Weighted clusters for the spin-1/2 ring-exchange model on the body-centred cubic lattice, K = 0.2

Spins 1/2 sit on the infinite body-centred cubic lattice. Its 3D cell has one site (A), and A(1,0,0) is A shifted by (1,0,0) cells. Each cell's four bonds are equivalent, with J = 1: A–A(1,0,0), A–A(0,1,0), A–A(0,0,1), A–A(1,1,1).
H = Σ J Sᵢ·Sⱼ + K Σ R counts each bond once, with K = 0.2 and ħ = 1. Each cell has a term R on the rings A–A(0,0,1)–A(0,1,1)–A(1,1,1), A–A(0,0,1)–A(1,0,1)–A(1,1,1), A–A(0,1,0)–A(0,1,1)–A(1,1,1), A–A(0,1,0)–A(1,1,0)–A(1,1,1), A–A(1,0,0)–A(1,0,1)–A(1,1,1) and A–A(1,0,0)–A(1,1,0)–A(1,1,1). It is the cyclic permutation of the four spins plus its inverse. Bound the ground-state energy per site, e.

Bounds are rounded outwards (lower ones down, upper ones up), and a tiny safety margin can shift even round values. Gaps and percentages come from the printed numbers.

Let c be the mean of ⟨S·S⟩ over the bonds and r that of ⟨R⟩ over the rings. Then e = 4c + 1.2 r. One bond has S·S = −3/4, 1/4 at total spin 0, 1, with levels −0.75, 0.25. R lies between −2 and 2. Term by term, e ≥ −4 × 0.75 − 6 × 0.4 = −5.4000.

Any state bounds e from above. These repeat a unit along the given cell vectors, perhaps with commuting or disjoint gates on top, so that interval arithmetic can evaluate them on the infinite lattice.
optimized unit | repeated by | e ≤
two unentangled spins | (1,1,0) (1,0,1) (0,1,1) | −1 + 10⁻⁶
one 16-site cluster | (2,2,0) (2,0,2) (0,2,2) | −1.0672
one 16-site cluster joined by four 4-site gates | (2,2,0) (2,0,2) (0,2,2) | −1.0932

For Anderson's cluster bound, spread one cell's total couplings, 4 for c and 1.2 for r, over the matching terms in a cluster, to make an operator W. Averaged over its symmetry copies, ⟨W⟩ = e in the ground state, so e ≥ λ for its lowest eigenvalue λ. The weights can be tuned, and other terms added with weights that cancel over equivalent places, since neither changes that average. These are six of 34 clusters tried with tuned weights, each the best trade-off of bound and simplicity in its size range, except V, picked as a weaker contrast:
I, a square with two of its 22 neighbours: A, A(1,0,0), A(1,1,0), A(0,1,0), A(0,0,−1), A(1,1,1)
II, a square with four of its 20 neighbours: A, A(1,0,0), A(1,1,0), A(0,0,−1), A(0,1,0), A(1,0,−1), A(0,−1,−1), A(1,1,1)
III, A with seven of its eight neighbours and three further sites: A, A(−1,0,0), A(0,−1,0), A(0,0,−1), A(1,1,1), A(0,1,0), A(0,0,1), A(−1,−1,−1), A(−1,−1,0), A(−1,0,−1), A(0,1,1)
IV, A with its eight neighbours and three further sites: A, A(−1,0,0), A(1,0,0), A(0,−1,0), A(0,0,−1), A(1,1,1), A(0,1,0), A(0,0,1), A(−1,−1,−1), A(−1,−1,0), A(−1,0,−1), A(0,1,1)
V, a bond with eight of its 14 neighbours and two further sites: A, A(1,0,0), A(−1,0,0), A(2,0,0), A(−2,0,0), A(3,0,0), A(0,−1,0), A(0,0,−1), A(1,1,0), A(1,0,1), A(0,−1,−1), A(1,1,1)
VI, A with its eight neighbours and six further sites: A, A(1,0,0), A(−1,0,0), A(0,1,0), A(0,−1,0), A(0,0,1), A(0,0,−1), A(1,1,1), A(−1,−1,−1), A(1,1,0), A(−1,−1,0), A(1,0,1), A(−1,0,−1), A(0,1,1), A(0,−1,−1)

The table has certified lower bounds on e, with the number of free weights in brackets. The gap is from a row's best bound to the best trial state's energy, relative to 1.3932, that state's depth below the infinite-temperature energy 0.3.
cluster | sites | bonds | equal weights | tuned weights | added pair terms | added four-site terms | gap | seconds
I | 6 | 8 | −1.8001 | none free | −1.7667 (1) | none free | 48% | <0.1
II | 8 | 12 | −1.6834 | −1.6774 (3) | −1.6584 (5) | −1.6583 (14) | 41% | 0.3
III | 11 | 19 | −1.6253 | −1.4474 (6) | −1.4303 (12) | −1.3664 (120) | 20% | 16
IV | 12 | 20 | −1.6536 | −1.4470 (7) | −1.4190 (17) | not run | 23% | 1
V | 12 | 17 | −2.2357 | −1.8737 (4) | −1.7837 (8) | −1.6504 (26) | 40% | 2
VI | 15 | 32 | −1.5724 | −1.3093 (1) | −1.3058 (3) | not run | 15% | 8
On VI, tuned weights close 55% of the gap from −1.5724 and added pair terms 0.73%. The 11 sites of III beat the 12 of V by 0.284.

Number the sites of VI from 1 to 15. Each row's terms share its weight evenly.
for | terms | equal weight | mean in a ground state of that W | tuned weight
c | 1–2, 1–3, 1–4, 1–5, 1–6, 1–7, 1–8, 1–9 | 1 | 0.015 | 2.9
c | 2–10, 2–12, 2–15, 3–11, 3–13, 3–14, 4–10, 4–13, 4–14, 5–11, 5–12, 5–15, 6–11, 6–12, 6–14, 7–10, 7–13, 7–15, 8–10, 8–12, 8–14, 9–11, 9–13, 9–15 | 3 | −0.222 | 1.1
r | 1–2–10–8, 1–2–12–8, 1–4–10–8, 1–4–14–8, 1–6–12–8, 1–6–14–8, 3–1–4–14, 3–1–6–14, 5–1–2–12, 5–1–6–12, 7–1–2–10, 7–1–4–10, 9–11–3–1, 9–11–5–1, 9–13–3–1, 9–13–7–1, 9–15–5–1, 9–15–7–1, 11–3–1–6, 11–5–1–6, 13–3–1–4, 13–7–1–4, 15–5–1–2, 15–7–1–2 | 1.2 | −0.767 | 1.2
Equal weights let c be −0.222 on 2–10 but 0.015 on the equivalent 1–2. Tuning gives these two terms the weights 0.046 and 0.36, and both means become −0.250 in a mixture of the tuned W's lowest states. For total Sᶻ = 1/2, 3/2, 5/2, 7/2, 9/2, W's lowest levels are −1.3093, −1.3093, −1.3056, −1.2875, −1.2386, and no other sector goes below the least of them. With these rounded weights, interval Cholesky factorization proves W ≥ −1.3094, so e ≥ −1.3094. The table's −1.3093 comes from a separate certificate, with the weights tuned to seven decimals.

That optimum still tells apart operators that the lattice makes equivalent. Added terms equalize the set below, the best of up to four tried, using one of the two further free weights.
added terms | mean beforehand | weight
S·S on 1–10, 1–11, 1–12, 1–13, 1–14, 1–15 | 0.170 | −0.12
S·S on 2–5, 2–7, 2–8, 3–4, 3–6, 3–9, 4–7, 4–8, 5–6, 5–9, 6–8, 7–9 | 0.204 | 0.12
The three earlier weights are now 2.8, 1.2, 1.2. With this rounding, W ≥ −1.3062, so e ≥ −1.3062, a gain of 0.0032. The table's −1.3058 comes from a separate certificate, with all three free weights tuned to seven decimals.

The best lower bound is the table's entry for VI with added pair terms, whose certificate isn't printed. So −1.3058 ≤ e ≤ −1.0932, which is 0.0932 to 0.3058 below the unentangled state's −1. Diagonalizing 16 sites with periods (2,2,0) (2,0,2) (0,2,2) gives an uncertified −1.2459.
uncertified mean | optimum of cluster VI | best trial state | difference × coefficient in e
c | −0.2149 | −0.2727 | −0.2312
r | −0.3718 | −0.0019 | 0.4439
The last column adds up to 0.2127, which differs from cluster VI's gap of 0.2126 owing to rounding.

Retuning cluster IV, without added terms, at other values of K gives these bounds, beside its uncertified means:
K | e ≥ | c | r
−0.4 | −3.8001 | 0.25 | 2.00
−0.2 | −1.5356 | −0.23 | 0.52
0 | −1.2501 | −0.31 | 0.07
0.4 | −2.5794 | −0.06 | −0.97
0.6 | −3.7528 | −0.05 | −0.98
1 | −6.1158 | −0.05 | −0.99
Used as a trial state at another K, the original ground state has energy e + (6r)(K − 0.2), which can't be below that row's bound. Since e ≤ −1.0932, K = 1 gives r ≥ (−6.1158 + 1.0932)/4.8 ≥ −1.047 and K = 0 gives r ≤ (−1.2501 + 1.0932)/(−1.2) ≤ 0.131.